Ground state of 5 particles with the inverse-cube repulsion 1/r³ in a 2D harmonic trap

5 identical classical particles move in 2 dimensions, each with the energy U = ρ²/2 at distance ρ from the centre. Each of the 10 pairs adds v = 1/r³, with r the straight-line distance. Enclose the lowest energy E₀ over all configurations.

Bounds are rounded outwards (lower ones down, upper ones up). Gaps come from the printed bounds.

The tangent in r² at r = 1.72 gives v ≥ 0.4913 − 0.099644r² (rounded outwards). As Σ_pairs r² ≤ 5 Σρ², each particle is left with U − 0.49822ρ² ≥ 0, and E₀ ≥ 4.913. A regular 5-gon at ρ = 1.18 has the distances 1.387, 2.244. Unrounded, they give v = 0.3746346, 0.08843924, with U = 0.6962, so E₀ ≤ 5.79637.

The best of 600 numerical descents (5 mirror lines), with its particles grouped by ρ, and with distances and energies from the unrounded positions:
particles | ρ | azimuths φ (°) | nearest r | ΣU | Σv within
5 | 1.179 | 0 72 144 216 288 | 1.387 | 3.47782 | 2.31855
The total, verified and rounded up, gives E₀ ≤ 5.79637.

Let K(x, x′) = Σ_m K_m(ρ, ρ′) cos m(φ − φ′). If each K_m is a positive semidefinite form in a few functions of ρ, then Σ_ij K, with i = j included, is a sum of squares. Subtracting it and sharing the one-body terms among the pairs gives E₀ ≥ 10 min [v − 2K(x, x′) + W(x) + W(x′)] with W = [U − K(x, x)]/4. With functions adapted to the trial configuration above, a semidefinite program picks K at sampled positions, and the minimum is then bounded rigorously on small cells, and far out by the growth of U. Its dual, the relaxed optimum, is a pair distribution that no configuration need have. The table gives its (uncertified) particle count and mean ρ. Gaps are relative to 5a|v′(a)| = 5.59, with a = 1.39 the median nearest distance.
functions for m = 0, 1, … | relaxed optimum | lower bound | gap | seconds
2 1 | 5 at 1.08 | 4.923 | 16% | 4.7
3 1 1 1 | 5 at 1.05 | 5.290 | 9.1% | 4.8
4 2 2 1 1 1 | 5 at 1.14 | 5.7525 | 0.78% | 4.8
5 3 3 2 2 2 1 1 | 5 at 1.18 | 5.79594 | 0.0077% | 4.5

A harmonic costs nothing on a thin ring where its own sum vanishes. On the trial's largest row, the unrounded angles give Σ_ij cos m(φ − φ′) = 0, 0, 0, 0, 25, 0, 0 for m = 1 to 7. Most of the best kernel's gap of 0.00043 is lost in passing from sampled positions to whole cells.

In all, 5.79594 ≤ E₀ ≤ 5.79637, a gap of 0.0077% against the tangent's 16%.